Quantum Max Cut on a tree with 9 vertices

On 9 qubits, hᵢⱼ = (1 − SWAPᵢⱼ)/2 projects on a singlet. Bound the top eigenvalue λ of Σ hᵢⱼ over the 8 edges 1–2, 2–3, 2–8, 3–4, 4–5, 4–6, 7–8, 8–9.

Bounds are rounded outwards (lower ones down, upper ones up). Percentages come from the printed bounds, and the share of λ that the matching achieves is rounded down.

Any state's score bounds λ from below. A maximum cut, {1,3,5,6,8} | {2,4,7,9}, takes every edge, and scores 8/2 as a product state. Singlets on the matching 2–3, 4–6, 8–9 leave 1/4 on the other edges, and score 3 + 5/4 = 4.25.

From above, a star of d edges has Σh ≤ (d+1)/2, so the positive parts of 2⟨h⟩ − 1 form a fractional matching. Its dual, yᵢ + yⱼ ≥ 1 with y = 1 on {2,4,8} (0 elsewhere), gives λ ≤ (8 + 3)/2 = 5.5.

Squares of Hermitian operators are nonnegative, and expand by h² = h and {hᵢⱼ, hᵢₖ} = (hᵢⱼ + hᵢₖ − hⱼₖ)/2.
  (2 − (h₁₂ + h₂₃ + h₂₈))² = 4 − 2(h₁₂ + h₂₃ + h₂₈) − 0.5(h₁₃ + h₁₈ + h₃₈), weight 6
  (5 − 3(h₁₂ + h₂₃) − h₂₈)² = 25 − 15(h₁₂ + h₂₃) − 6h₂₈ − 4.5h₁₃ − 1.5(h₁₈ + h₃₈), weight 16
  (2 − (h₃₄ + h₄₅ + h₄₆))² = 4 − 2(h₃₄ + h₄₅ + h₄₆) − 0.5(h₃₅ + h₃₆ + h₅₆), weight 126
  (7 − 2h₂₈ − 4(h₇₈ + h₈₉))² = 49 − 16h₂₈ − 28(h₇₈ + h₈₉) − 4(h₂₇ + h₂₉) − 8h₇₉, weight 9
The weighted sum is ≥ 0, with constant 6×4 + 16×25 + 126×4 + 9×49 = 1369. Dropping non-edges, each coefficient of −h should reach 252:
  1–2: 6×2 + 16×15 = 252
  2–3: 6×2 + 16×15 = 252
  2–8: 6×2 + 16×6 + 9×16 = 252
  3–4: 126×2 = 252
  4–5, 4–6: 126×2 = 252
  7–8, 8–9: 9×28 = 252
So λ ≤ 1369/252 < 5.4326.

Diagonalization certifies 5.33672 ≤ λ ≤ 5.33673. Measured from the lower end, the stars are 3.1% off and these squares 1.8%. At level k of a hierarchy, a semidefinite program finds the best sum of squares of degree-k polynomials in Paulis or swaps:
  Pauli level 1 (23 moments): λ ≤ 8.0001, 50% off
  swap level 1 (190 moments): λ ≤ 5.3558, 0.36% off
  Pauli level 2 (190 moments, 0.1 s): λ ≤ 5.3442, 0.14% off
  swap level 1 plus products of two edges (263 moments): λ ≤ 5.33714, 0.0079% off

Uncertified ⟨h⟩ at swap level 1 (in brackets, the top eigenstate), for one edge of each symmetry class: 0.77 (0.78) on 1–2, 0.66 (0.65) on 2–3, 0.50 (0.49) on 2–8, 0.60 (0.58) on 3–4, 0.69 (0.70) on 4–5, 0.72 (0.73) on 7–8. The relaxation puts 12.009 on the 36 pairs within {1…9}, where a total spin ≥ 1/2 allows (9 − 1)(9 + 3)/8 = 12. That constraint alone gives 5.3557, closing 1% of the gap.

Total spin 9/2 scores 0. For each lower total spin S, the top eigenvalue, and its bound from swap level 1 with ⟨hS²⟩ = S(S+1)⟨h⟩ imposed:
  S = 7/2, irrep [8,1], dimension 9 − 1 = 8: 2.345; bound 2.346
  S = 5/2, irrep [7,2], dimension 36 − 9 = 27: 4.297; bound 4.335
  S = 3/2, irrep [6,3], dimension 84 − 36 = 48: 5.251; bound 5.285
  S = 1/2, irrep [5,4], dimension 126 − 84 = 42: 5.337; bound 5.356
Only S = 1/2 has a bound reaching λ.

By the printed squares alone, the matching achieves 4.25/5.4326 ≥ 78.2% of λ.